Temple's bound for an excited level of H₈⁷⁺ as a hexagonal bipyramid

Nuclei 1–6 (charge 1) are at height z = 0, 2.5 from the z axis, at azimuths 0°, 60°, …, 300°; nucleus 7 (charge 1) is at (0,0,3); nucleus 8 (charge 1) is at (0,0,−3). They are held fixed. An electron in ℝ³, at distances r₁, …, r₈ from them, has H = −½Δ − 1/r₁ − … − 1/r₈ in atomic units. We enclose the lowest level E that transforms like z under D₆h, about the centroid, from a trial function's mean ⟨H⟩ and variance σ².

Bounds are rounded outwards (lower ones down, upper ones up), and gaps come from the printed numbers. Each basis's ⟨H⟩ and Eckart's numerator are rounded up, and ρ and Eckart's denominator down.

The point group D₆h makes the sites within {1–6} and {7,8} equivalent. The distances, which the sums use unrounded, are
site | to 1 | to 2 | to 3 | to 4 | to 5 | to 6 | to 7 | to 8 | others' charge/distance, summed
1 | 0 | 2.5 | 4.33 | 5 | 4.33 | 2.5 | 3.91 | 3.91 | 1.97
7 | 3.91 | 3.91 | 3.91 | 3.91 | 3.91 | 3.91 | 0 | 6 | 1.70

All trial functions below have E's symmetry. If ρ is at most the next level of that symmetry, then ⟨(H−E)(H−ρ)⟩ ≥ 0, so E ≥ ⟨H⟩ − σ²/(ρ − ⟨H⟩) once ⟨H⟩ < ρ. Birman–Schwinger with N Sturmian shells on each of the 8 sites and a bounded tail certifies these floors under the first three such levels:
N | lowest | second | third | time
2 | −5.56 | −4.04 | −4.02 | 40 ms
4 | −2.90 | −2.26 | −1.85 | 30 ms
6 | −2.39 | −1.90 | −1.51 | 50 ms
8 | −2.34 | −1.80 | −1.50 | 70 ms
12 | −2.32 | −1.77 | −1.49 | 0.2 s
20 | −2.315 | −1.754 | −1.488 | 5.6 s
So take ρ = −1.76.

As a first trial function u, add up
2e^(−0.1rᵢ²) + 10e^(−0.5rᵢ²) + 6e^(−3rᵢ²) for i = 7, and its negative for i = 8.
With T = −½Δ and V = T − H, normalized u has ⟨T⟩ = 0.575, ⟨V⟩ = 2.732, ‖Tu‖² = 0.977, 2⟨Tu,Vu⟩ = 4.499 and ⟨V²⟩ = 8.512. So ⟨H⟩ is in [−2.157, −2.156] and σ² = ‖Hu‖² − ⟨H⟩² ≈ 0.977 − 4.499 + 8.512 − 4.650, from unrounded integrals, is at most 0.340, which gives E ≥ −2.157 − 0.340/0.396 ≥ −3.02.

Now give each site Gaussians with exponents 0.01×2.5ʲ, j = 0–32 for s, 0–16 for p, 0–7 for d and 2–5 for f, and keep their combinations of that symmetry; the interval integrals take 31 s. Temple uses the Ritz vector, and Lehmann's bound is Temple's maximized over the basis, which grows in j or in angular momentum, whichever gives the smaller σ². The split is the percentage of σ² within 0.12 of a site, from 0.12 to 1.2, and beyond 1.2 (uncertified).
basis | size | ⟨H⟩ | σ² ≤ | split | Temple | Lehmann | its gap/(−E)
s, j≤4 | 5 | −2.130 | 0.384 | 31/45/24 | −3.17 | −3.04 | 39%
sp, j≤4 | 15 | −2.268 | 0.224 | 35/47/18 | −2.71 | −2.46 | 8.3%
sp, j≤7 | 24 | −2.296 | 0.163 | 72/13/15 | −2.61 | −2.43 | 5.8%
sp, j≤11 | 36 | −2.2976 | 0.0576 | 48/11/41 | −2.405 | −2.379 | 3.5%
spd, j≤11 | 52 | −2.3122 | 0.0286 | 86/3/11 | −2.364 | −2.335 | 0.99%
spd, j≤16 | 67 | −2.31225 | 0.00663 | 41/13/46 | −2.3243 | −2.3214 | 0.40%
spdf, j≤16 | 79 | −2.31330 | 0.00281 | 92/2/6 | −2.3184 | −2.3168 | 0.15%
spdf, j≤21 | 84 | −2.313305 | 0.000497 | 53/10/37 | −2.31421 | −2.31409 | 0.034%
spdf, j≤26 | 89 | −2.313305 | 0.000268 | 13/19/68 | −2.31379 | −2.31365 | 0.015%
spdf, j≤32 | 95 | −2.313305 | 0.000243 | 5/21/74 | −2.31375 | −2.31360 | 0.013%
In the last row Temple's bound is 0.000243/0.553 ≈ 0.00044 under ⟨H⟩, and beats the Sturmian floor −2.315.

Raising the top exponent from 23283 to 2.3×10⁶ divides σ² by 5.7 and lifts Temple's bound by 0.0042, while the unrounded ⟨H⟩ moves by 4×10⁻⁹. In the row sp, j≤4, Lehmann's vector cuts Temple's error, measured from −2.313305, 2.7-fold although only 69% of it is the wanted state; 23% is the last row's second Ritz state, at −1.75.

Leaving out some of the 95 functions moves the two unrounded bounds as follows:
left out | ⟨H⟩ rises by | Lehmann falls by
j>11 | 3.8×10⁻⁶ | 0.0072
exponents up to 0.025 | 4.4×10⁻⁶ | 1.4×10⁻⁵
p | 0.0030 | 0.013
d | 0.0043 | 0.0034
f | 0.0011 | 0.0015
those on {1–6} | 0.0020 | 0.0023
those on {7,8} | 0.056 | 0.055

The second level's floor from N = 2, −4.04, is under E itself and can't serve as ρ. With ρ = −2.26 from N = 4, Temple's last gap would be 0.0046 in place of 0.00044. Lehmann's method with two levels under ρ = −1.49 gives E ≥ −2.31342. Its floor for the second level of this symmetry, with the second Ritz value, puts that level in [−1.75215, −1.75148], which is [0.56115, 0.56194] above E. By Eckart's inequality, at most (⟨H⟩ − E)/(ρ − E) ≤ 0.00012/0.553 ≤ 0.00022 of the last Ritz vector's squared norm lies outside the true state. Altogether −2.31342 ≤ E ≤ −2.313305.